Laser alignment of selenophene at 5 GW/cm²

Treat selenophene (SMILES c1cc[se]c1) as a rigid rotor with polarizabilities 12.93, 11.19 and 7.1 Å³ along its principal axes of inertia a, b and c (B3LYP/def2-SVPD), in a linearly polarized, nonresonant laser. With no angular momentum about the polarization, a state is a function of the polarization's direction n = (x, y, z) in that frame. In GHz, with L = −i n×∇ on the unit sphere, rounded rotational constants, a coupling of 0.3163 per Å³·GW/cm² and an isotropic shift dropped,

H = 7.54 L_x² + 3.35 L_y² + 2.32 L_z² − 9.22x² − 6.47y².

Ignoring nuclear spin, bound the ground level E, the distance δ to the lowest level that is odd under n → −n, and the alignment ⟨x²⟩. All claims are about this model, not about experiment.

Bounds, including derived ones, are rounded outwards (lower ones down, upper ones up). Percentages come from the printed numbers.

Write X = x², Y = y² and Z = z², so that X + Y + Z = 1. Since ‖(iL_x − w·yz)ψ‖² ≥ 0, L_x² ≥ w(Z − Y) − w²YZ for any real w, and cyclically for the other axes. The choices w = (−0.282, 0.82, −0.534) give

7.54 L_x² ≥ −2.12628(Z − Y) − 0.59961096YZ,
3.35 L_y² ≥ 2.747(X − Z) − 2.25254ZX,
2.32 L_z² ≥ −1.23888(Y − X) − 0.66156192XY,

so H ≥ U ≈ −5.2341X − 5.5826Y − 4.8733Z − 0.5996YZ − 2.2525ZX − 0.6616XY. A quadratic on a triangle is lowest at a corner, or at a stationary point of an edge or of the inside. The corners give −5.2341, −5.5826 and −4.8733, and the stationary points −5.6313 at (0.58, 0, 0.42), −5.6196 at (0.237, 0.763, 0) and −5.6367 at (0.442, 0.285, 0.274). Hence E ≥ −5.637, where the potential alone gives −9.22.

The table shows what each square is worth, with the other w's optimized again. If the w's add to zero, U is the local energy of the exponential of a quadratic form, as in Barta's method. Slack is the distance to the best upper bound below, −5.47822613, relative to the zero-point energy 3.74.

choice | bound | slack
all three free | −5.637 | 4.2%
sum zero: (−0.282, 0.81, −0.528) | −5.637 | 4.2%
without 7.54 L_x² | −6.104 | 17%
without 3.35 L_y² | −6.274 | 21%
without 2.32 L_z² | −5.975 | 13%

Here the third free parameter gains almost nothing over Barta's form.

From above, a constant has energy −15.69/3, so E ≤ −5.230, too high by 6.6% of the zero-point energy. To converge, keep the spherical harmonics of one parity up to degree J (Ritz's upper bound), and among the rest replace the potential by −9.22. That lowers H and leaves only degree J + 2 coupled, while higher degrees lie above 2.32(J + 4)(J + 5) − 9.22.

J (even, odd) | E | odd level | δ | time
0, 1 | [−5.54, −5.23] | [−1.27, −1.15] | [3.96, 4.39] | 10 ms
2, 3 | [−5.47827, −5.47755] | [−1.25482, −1.25469] | [4.22273, 4.22358] | 10 ms
4, 5 | [−5.47822644, −5.47822613] | [−1.254807379, −1.254807350] | [4.22341, 4.22342] | 20 ms

This passes the three squares at J = 0. Without the laser δ would be 5.67, so it is now 0.74 of that. E is concave in the coefficient 9.22 of −x², with slope −⟨x²⟩. It is at least −5.44256 at 9.13 and −5.514 at 9.31, and at most −5.47822 midway. So (−5.44256 + 5.47822)/0.09 ≤ ⟨x²⟩ ≤ (−5.47822 + 5.514)/0.09, and the a axis of selenophene has 0.3962 ≤ ⟨x²⟩ ≤ 0.3976. The last Ritz state has means (0.397, 0.319, 0.284) for (X, Y, Z), uncertified.

Gaps and ratios use the printed bounds unless stated. Intermediate decimals and uncertified values are each rounded from full precision.